The monomer–dimer gas on a two-dimensional net with coordination 3, 4, 5 and 8

The infinite net has sites A to E in each cell (r₁,r₂). The bonds are A–B(−1,0), A–C, A–C(0,−1), A–D, A–D(0,−1), B–C, B–E, B–E(0,−1), C–C(0,1), C–D, C–E, C–E(0,−1) and their translates, where a bare letter means cell 0. Dimers cover bonds, no two sharing a site, with activity z = 1. Bound the pressure p = lim (ln Z)/N per site.

Bounds are rounded outwards (lower ones down, upper ones up). Gaps and percentages come from the printed numbers.

By Heilmann–Lieb the matching polynomial's roots are real, with squares x ≤ 4(8 − 1) = 28. So p is the mean of g(x) = ½ ln(1 + x), whose derivatives alternate in sign. By Godsil, ⟨xᵏ⟩ counts closed walks of length 2k on the tree of self-avoiding paths.

From A, the paths of 1, 2, … steps number 5, 21, 87, 318, 1104, and the closed walks of 2, 4, … steps 5, 5² + 3 + 2×7 + 2×2 = 46, 5³ + 2×5×21 + 3² + 2×7² + 2×2² + 87 = 537, then 7051 and 98682.
From B, the paths of 1, 2, … steps number 4, 17, 78, 298, 1014, and the closed walks of 2, 4, … steps 4, 4² + 4 + 7 + 2×3 = 33, 4³ + 2×4×17 + 4² + 7² + 2×3² + 78 = 361, then 4572 and 62753.
From C, the paths of 1, 2, … steps number 8, 33, 108, 362, 1282, and the closed walks of 2, 4, … steps 8, 8² + 2×4 + 3×3 + 2×7 + 2 = 97, 8³ + 2×8×33 + 2×4² + 3×3² + 2×7² + 2² + 108 = 1309, then 18598 and 272439.
From D, the paths of 1, 2, … steps number 3, 15, 65, 246, 864, and the closed walks of 2, 4, … steps 3, 3² + 2×4 + 7 = 24, 3³ + 2×3×15 + 2×4² + 7² + 65 = 263, then 3337 and 45748.
From E, the paths of 1, 2, … steps number 4, 20, 82, 296, 1034, and the closed walks of 2, 4, … steps 4, 4² + 2×3 + 2×7 = 36, 4³ + 2×4×20 + 2×3² + 2×7² + 82 = 422, then 5566 and 78092.
With six rings of 3 bonds per cell, the mean first departs from that on the tree of all non-reversing paths at k = 3: 2928/5 − 6×6/5 = 2892/5.

For k = 0, 1, …, the moments mₖ = ⟨xᵏ⟩ begin 1, 24/5, 236/5, 2892/5, 39124/5, 557714/5, 8201504/5, 123081584/5. The means of (28 − x)xᵏ begin 116/5, 436/5, 3716/5, 41852/5, 537758/5, 7414488/5.

A Gauss, Radau or Lobatto rule replaces the spectrum by a few weighted nodes with the same moments up to order K, fixing none, one or both ends of x's range as nodes. The others are the roots of a polynomial that is orthogonal under the weight which vanishes at those ends. The rule integrates a Hermite interpolant of g, whose remainder has one sign, so rules with a node at 0 give lower bounds and the others upper bounds.
K = 1: Lobatto gives (29/35) g(0) + (6/35) g(28), so p ≥ 0.288.
   Gauss gives g(24/5), so p ≤ 0.879.
K = 2: Radau gives (151/295) g(0) + (144/295) g(59/6), so p ≥ 0.581.
   Radau gives 0.95704 g(109/29) + (151/3515) g(28) ≈ 0.7465 + 0.0723, so p ≤ 0.819.
K = 3: Lobatto gives 0.4632 g(0) + 0.5253 g(929/109) + 0.01153 g(28) ≈ 0 + 0.592 + 0.019, so p ≥ 0.611.
   Gauss, from the roots of 151x² − 2199x + 3428, gives 0.72534 g(1.7753) + 0.27466 g(12.788) ≈ 0.3702 + 0.3603, so p ≤ 0.731.
K = 4: Radau, from the roots of 857x² − 16029x + 54350, gives 0.3286 g(0) + 0.4865 g(4.449) + 0.1849 g(14.25) ≈ 0 + 0.412 + 0.252, so p ≥ 0.664.
   Radau, from the roots of 7530x² − 101083x + 138713, gives 0.6896 g(1.552) + 0.3076 g(11.87) + 0.002780 g(28) ≈ 0.323 + 0.393 + 0.005, so p ≤ 0.721.
K = 5: Lobatto, from the roots of 554852x² − 9867557x + 30839853, gives 0.3097 g(0) + 0.48415 g(4.0458) + 0.20558 g(13.738) + 0.0006046 g(28) ≈ 0 + 0.3918 + 0.2765 + 0.0010, so p ≥ 0.669.
   Gauss, from the roots of 178612x³ − 4047457x² + 21619957x − 16045004, gives 0.5335 g(0.8822) + 0.3249 g(6.797) + 0.1416 g(14.98) ≈ 0.169 + 0.334 + 0.196, so p ≤ 0.699.

Gaps are relative to the last row's midpoint, p ≈ 0.687, and some odd K are skipped.
K | p ≥ | p ≤ | gap/p
6 | 0.680 | 0.697 | 2.5%
7 | 0.6820 | 0.6905 | 1.2%
8 | 0.6852 | 0.6898 | 0.67%
10 | 0.6864 | 0.6880 | 0.23%
12 | 0.68688 | 0.68735 | 0.068%
These rules and 12 exact moments took 2 s. The Mayer series begins 12/5 − 59/5 + 482/5 − 9781/10 ≈ −891.1, with growing terms. At K = 8, knowing only x ≤ 56 gives p ≤ 0.6902, and having no ceiling p ≤ 0.6905, which multiply the gap by 1.1 and 1.2.

The covered share of the sites is ρ = ⟨zx/(1 + zx)⟩. Its derivatives in x alternate too, and the rules without the top node are Padé approximants. These are the first few.
ρ ≤ 24z/(5 + 24z) ≤ 0.8276
ρ ≥ 144z/(30 + 295z) ≥ 0.4430
ρ ≤ (3624z + 17140z²)/(755 + 10995z + 17140z²) ≤ 0.7188
ρ ≥ (20568z + 182444z²)/(4285 + 80145z + 271750z²) ≥ 0.5699
ρ ≤ (4286688z + 54986536z² + 80225020z³)/(893060 + 20237285z + 108099785z² + 80225020z³) ≤ 0.6661
K = 12 gives 0.6300 ≤ ρ ≤ 0.6330. The Bethe approximation, which ignores rings, gives p ≈ 0.6896, and that lies 0.33% of p above the upper bound.